Lower bounds from spin-reflection positivity for a 12-site piece of the triangular lattice in the attractive Hubbard model

The sites, with one orbital each, lie on a triangular grid:

   1
 2   3   4   5   6
   7   8   9  10  11
                12

The 21 nearest-neighbour bonds are 1–2–3–4–5–6, 7–8–9–10–11–12, 1–3, 2–7, 3–7, 3–8, 4–8, 4–9, 5–9, 5–10, 6–10, 6–11 and 10–12. The Hamiltonian is H = −t Σ hᵢⱼ + U Σ nᵢ↑nᵢ↓, where hᵢⱼ = Σσ (c†ᵢσ cⱼσ + h.c.) hops along a bond. Here t = 1 and U = −1, so energies are in units of t.

E(N) is the lowest energy of this finite lattice model with N electrons. We certify E(6) and its even neighbours.

Bounds are rounded outwards (lower ones down, upper ones up), unless marked ≈. Differences and percentages come from the printed numbers.

Every multiplet of 6 electrons has a state with three of each spin. Its amplitudes form a 220×220 matrix W, indexed by the up and down occupations a and b. H acts as L(W) = TW + WT + D∘W, where T is the one-body operator for three spinless fermions, ∘ multiplies entries and D(a, b) = −a·b. So D is minus a Gram matrix.

Replacing a Hermitian W by |W| can't raise that term and changes no other, so some lowest state has W₀ ⪰ 0 (Lieb). If W ≻ 0 and L(W) ⪰ eW, then E(6) tr(W₀W) = tr(W₀L(W)) ≥ e tr(W₀W). This matrix form of Barta's bound needs only 220×220 factorizations for 48,400 amplitudes. The one-electron levels are −3.778, −3.016, −1.747, −0.618, −0.133, 0.226, 0.704, 1.135, 1.475, 1.618, 2.048 and 2.087. W = 1 has L(W) = 2T − 3, so the lowest three give e ≈ 2×(−8.541) − 3 = −20.082. The best determinant found gives −17.86864 and a converged Lanczos vector −17.94486. Errors below are measured from the latter, as shares of the correlation energy between the two, 0.07622.

The matrix exp(−βT) is a number-projected BCS state, and multiplying its entries by exp(−gD), a Gutzwiller factor, keeps it positive. With tr W² = 1 and δ = 10⁻⁷ added to the diagonal, the largest e and the Rayleigh quotient bracket E(6) (a dash is below −100):

β | g = 0 | g = 0.05 | g = 0.1 | g = 0.2 | g = 0.3
0.3 | [−18.62, −12.4] | [−18.66, −12.1] | [−18.69, −11.8] | [−18.76, −11.2] | [−18.83, −10.6]
0.5 | [−18.27, −15.6] | [−18.30, −15.4] | [−18.33, −15.1] | [−18.40, −14.7] | [−18.47, −14.1]
0.7 | [−22.1, −16.9] | [−18.14, −16.8] | [−18.16, −16.7] | [−18.22, −16.4] | [−18.29, −16.0]
1.5 | [–, −17.82] | [−41, −17.858] | [−20.2, −17.867] | [−18.024, −17.81] | [−18.09, −17.67]
3 | [–, −17.869] | [−64, −17.912] | [−63, −17.9354] | [−56, −17.917] | [−49, −17.80]
10 | [–, −17.864] | [–, −17.908] | [–, −17.932] | [–, −17.916] | [–, −17.80]

The best lower bound here, at β = 1.5 and g = 0.2, errs by 104%, and the best upper bound, at β = 3 and g = 0.1, by 12%. The latter state's own lower bound is worse than that of W = 1. Lanczos vectors grown from W = 1 needn't be positive, so δ is tuned for their lower bounds.

steps | least eigenvalue of W | δ | E(6) ≥ | error | E(6) ≤ | error
4 | −0.04 | 0.1 | −18.56 | 807% | −15.331 | >1000%
8 | −0.02 | 0.1 | −18.16 | 282% | −17.846 | 130%
12 | −0.002 | 0.03 | −18.012 | 88% | −17.9435 | 1.8%
16 | −6×10⁻⁵ | 0.003 | −17.956 | 15% | −17.94484 | 0.026%

After 55 Lanczos steps, W's eigenvalues begin 0.994, 0.052, 0.043, 0.041 and 0.040, and four of the 220 are below 10⁻⁷. With δ = 10⁻⁷ it proves −17.94487 ≤ E(6) ≤ −17.94486, in 0.1 s. Other sectors go the same way.

N | size of W | free electrons | E(N) ≥ | E(N) ≤ | E(N) − E(N − 2)
2 | 12 | −7.556 | −7.6845 | −7.6844 | –
4 | 66 | −13.588 | −14.0099 | −14.0098 | [−6.3255, −6.3253]
6 | 220 | −17.082 | −17.9449 | −17.9448 | [−3.9351, −3.9349]
8 | 495 | −18.318 | −19.8211 | −19.8210 | [−1.8763, −1.8761]
10 | 792 | −18.584 | −20.9384 | −20.9383 | [−1.1174, −1.1172]

So at N = 6 the next pair costs 2.0586 to 2.0590 more than the last, against 2.258 for free electrons.